Weighted clusters for the spin-1/2 Heisenberg model in a field on a four-coordinated hexagonal net, J = (0.3, 1), h = 1

Spins 1/2 sit on an infinite four-coordinated hexagonal net. Its 3D cell has six sites (A1 to A6), and A3(0,0,−2) is A3 shifted by (0,0,−2) cells. Each cell's twelve bonds form two symmetry classes:
class 1, J₁ = 0.3: A1–A2, A1–A3(0,0,−2), A2–A3, A4–A5, A4–A6(0,0,2), A5–A6 (making chains)
class 2, J₂ = 1: A1–A6(0,−1,0), A1–A6(0,−1,1), A2–A5(1,0,0), A2–A5(1,0,1), A3–A4, A3–A4(0,0,1) (making chains)
H = Σ J Sᵢ·Sⱼ − h Σ Sᶻᵢ counts each bond once, with h = 1 and ħ = 1. Bound the ground-state energy per site, e.

Bounds are rounded outwards (lower ones down, upper ones up). Unless stated otherwise, gaps and percentages come from the printed numbers.

Let c₁, c₂ be the means of ⟨S·S⟩ over each class and m that of ⟨Sᶻ⟩ over the sites. Then e = 0.3 c₁ + c₂ − m. Let each bond take the field (5/13)|J| from each end. One bond splits by its total Sᶻ, with levels −0.225, 0.075, −21/520, 99/520 in class 1; −0.75, 0.25, −7/52, 33/52 in class 2. Term by term, e ≥ −0.225 − 0.75 = −0.9750.

Any state bounds e from above. These repeat a unit along the given cell vectors, perhaps with commuting or disjoint gates on top, so that interval arithmetic can evaluate them on the infinite lattice.
optimized unit | repeated by | e ≤
six unentangled spins | (1,0,0) (0,1,0) (0,0,1) | −0.3895
six spins with 12 commuting gates exp(−iθSᶻSᶻ), one a bond, in local axes | (1,0,0) (0,1,0) (0,0,1) | −0.4871
one 16-site and one 8-site cluster | (1,1,−2) (1,0,0) (0,1,2) | −0.4951
one 16-site and one 8-site cluster joined by three 4-site gates | (1,1,−2) (1,0,0) (0,1,2) | −0.5083

For Anderson's cluster bound, spread one cell's total couplings, 1.8 for c₁, 6 for c₂ and −6 for m, over the matching terms in a cluster, to make an operator W. Averaged over its symmetry copies, ⟨W⟩ = 6e in the ground state, so e ≥ λ/6 for its lowest eigenvalue λ. The weights can be tuned, and other terms added with weights that cancel over equivalent places, since neither changes that average. These are six of 50 clusters tried with tuned weights, each the best trade-off of bound and simplicity in its size range, except V, picked as a weaker contrast:
I, a class-2 bond with four of its six neighbours: A1, A6(0,−1,0), A1(0,0,−1), A6(0,−1,1), A5(0,−1,0), A3(0,0,−2)
II, A1 with its four neighbours and two further sites: A1, A6(0,−1,0), A6(0,−1,1), A2, A3(0,0,−2), A1(0,0,1), A1(0,0,−1)
III, a class-2 bond with its six neighbours and two further sites: A1, A6(0,−1,0), A1(0,0,−1), A6(0,−1,1), A5(0,−1,0), A3(0,0,−2), A2, A4(0,−1,−2), A1(0,0,1), A6(0,−1,−1)
IV, a class-2 bond with its six neighbours and four further sites: A1, A6(0,−1,0), A1(0,0,−1), A6(0,−1,1), A5(0,−1,0), A3(0,0,−2), A2, A4(0,−1,−2), A2(0,0,−1), A4(0,−1,−1), A1(0,0,1), A6(0,−1,−1)
V, a hexagon with six of its twelve neighbours: A1, A2, A5(1,0,0), A2(0,0,−1), A1(0,0,−1), A6(0,−1,0), A3(0,0,−1), A3(0,0,−2), A5(1,0,−1), A6(0,−1,1), A3, A3(0,0,−3)
VI, a class-2 bond with its six neighbours and six further sites: A1, A6(0,−1,0), A1(0,0,−1), A6(0,−1,1), A5(0,−1,0), A3(0,0,−2), A2, A4(0,−1,−2), A5(0,−1,1), A3(0,0,−3), A2(−1,−1,0), A4(0,0,−2), A1(0,0,1), A6(0,−1,−1)

The table has certified lower bounds on e, with the number of free weights in brackets. The gap is from a row's best bound to the best trial state's energy, relative to that energy's magnitude, 0.5083.
cluster | sites | bonds by class | equal weights | tuned weights | added pair terms | added three-site terms | gap | seconds
I | 6 | 2+3 | −0.7312 | −0.5951 (3) | −0.5923 (5) | −0.5913 (6) | 16% | 0.5
II | 7 | 2+4 | −0.6816 | −0.5781 (4) | −0.5745 (8) | −0.5732 (16) | 13% | 0.8
III | 10 | 4+5 | −0.7152 | −0.5671 (7) | −0.5634 (25) | −0.5621 (92) | 11% | 9
IV | 12 | 6+5 | −0.7612 | −0.5641 (9) | −0.5447 (47) | not run | 7.2% | 8
V | 12 | 6+6 | −0.7247 | −0.5785 (9) | −0.5533 (45) | not run | 8.9% | 7
VI | 14 | 6+9 | −0.6633 | −0.5617 (12) | −0.5528 (56) | not run | 8.8% | 64
On IV, tuned weights close 78% of the gap from −0.7612 and added pair terms 7.7%.

Number the sites of IV from 1 to 12. Each row's terms share its weight evenly.
for | terms | equal weight | mean in a ground state of that W | tuned weight
c₁ | 1–6, 2–5 | 0.6 | −0.073 | 0.75
c₁ | 1–7, 2–8 | 0.6 | −0.073 | 0.75
c₁ | 3–9, 4–10 | 0.6 | −0.100 | 0.3
c₂ | 1–2 | 1.2 | −0.574 | 2.1
c₂ | 1–4, 2–3 | 2.4 | −0.282 | 2.96
c₂ | 3–12, 4–11 | 2.4 | −0.647 | 0.94
m | 1, 2 | −1 | 0.004 | −3.55
m | 3, 4 | −1 | −0.049 | −1.72
m | 5, 6 | −1 | 0.487 | −0.16
m | 7, 8 | −1 | 0.487 | −0.16
m | 9, 10 | −1 | 0.489 | −0.06
m | 11, 12 | −1 | 0.082 | −0.35
Equal weights let m be −0.049 on site 3 but 0.489 on the equivalent site 9. Tuning gives these two terms the weights −0.86 and −0.030, and both means become 0.115 in a mixture of the tuned W's lowest states. For total Sᶻ = −1, 0, 1, 2, 3, W's lowest levels are −3.3143, −3.3638, −3.3851, −3.3833, −3.3520, and no other sector goes below the least of them. With these rounded weights, interval Cholesky factorization proves W ≥ −3.3851, so e ≥ −0.5642. The table's −0.5641 comes from a separate certificate, with the weights tuned to seven decimals.

That optimum still tells apart operators that the lattice makes equivalent. Added terms equalize the sets (a), (b) and (c) in turn, each the best of up to four tried, using six of the 38 further free weights.
set | added terms | mean just before its turn | weight
(a) | SˣSˣ + SʸSʸ on 1–9, 2–10 | −0.146 | 0.25
(a) | SˣSˣ + SʸSʸ on 3–6, 4–5 | −0.178 | −0.17
(a) | SˣSˣ + SʸSʸ on 5–10, 6–9 | 0.245 | 0.08
(a) | SˣSˣ + SʸSʸ on 7–11, 8–12 | −0.232 | −0.16
(b) | SˣSˣ + SʸSʸ on 5–8, 6–7 | 0.059 | 0.18
(b) | SˣSˣ + SʸSʸ on 9–11, 10–12 | −0.045 | −0.18
(c) | SˣSˣ + SʸSʸ on 1–8, 2–7 | 0.107 | −0.16
(c) | SˣSˣ + SʸSʸ on 3–5, 4–6 | 0.121 | 0.04
(c) | SˣSˣ + SʸSʸ on 9–12, 10–11 | 0.175 | 0.12
The twelve earlier weights are now 0.81, 0.62, 0.37, 2.02, 2.97, 1.01, −3.47, −1.82, −0.17, −0.1, −0.07, −0.37. With this rounding, W ≥ −3.2800, so e ≥ −0.5467, a gain of 0.0175. With unrounded weights, the three steps bring 87.3%, 8.3% and 4.4% of the gain. The table's −0.5447 comes from a separate certificate, with all 47 free weights tuned to seven decimals.

The best lower bound is the table's entry for IV with added pair terms, whose certificate isn't printed. So −0.5447 ≤ e ≤ −0.5083, which is 0.1188 to 0.1552 below the unentangled state's −0.3895. Diagonalizing 12 sites with periods (1,0,0) (0,1,0) (0,0,2) gives an uncertified −0.5240.
uncertified mean | optimum of cluster IV | best trial state | difference × coefficient in e
c₁ | −0.1498 | −0.0391 | 0.0332
c₂ | −0.3813 | −0.3722 | 0.0091
m | 0.1184 | 0.1244 | −0.0060
The last column adds up to 0.0363, which differs from cluster IV's gap of 0.0364 owing to rounding.

Retuning cluster IV, without added terms, at other values of h gives these bounds, beside its uncertified means:
h | e ≥ | c₁ | c₂ | m
0.25 | −0.5136 | −0.23 | −0.44 | 0.02
0.5 | −0.5226 | −0.23 | −0.43 | 0.05
0.75 | −0.5398 | −0.22 | −0.41 | 0.08
1.25 | −0.5977 | −0.20 | −0.34 | 0.15
1.5 | −0.6403 | −0.18 | −0.30 | 0.19
2 | −0.7584 | −0.11 | −0.15 | 0.29
Used as a trial state at another h, the original ground state has energy e + (−m)(h − 1), which can't be below that row's bound. Since e ≤ −0.5083, h = 2 gives m ≤ (−0.7584 + 0.5083)/(−1) ≤ 0.251 and h = 0.25 gives m ≥ (−0.5136 + 0.5083)/0.75 ≥ −0.008.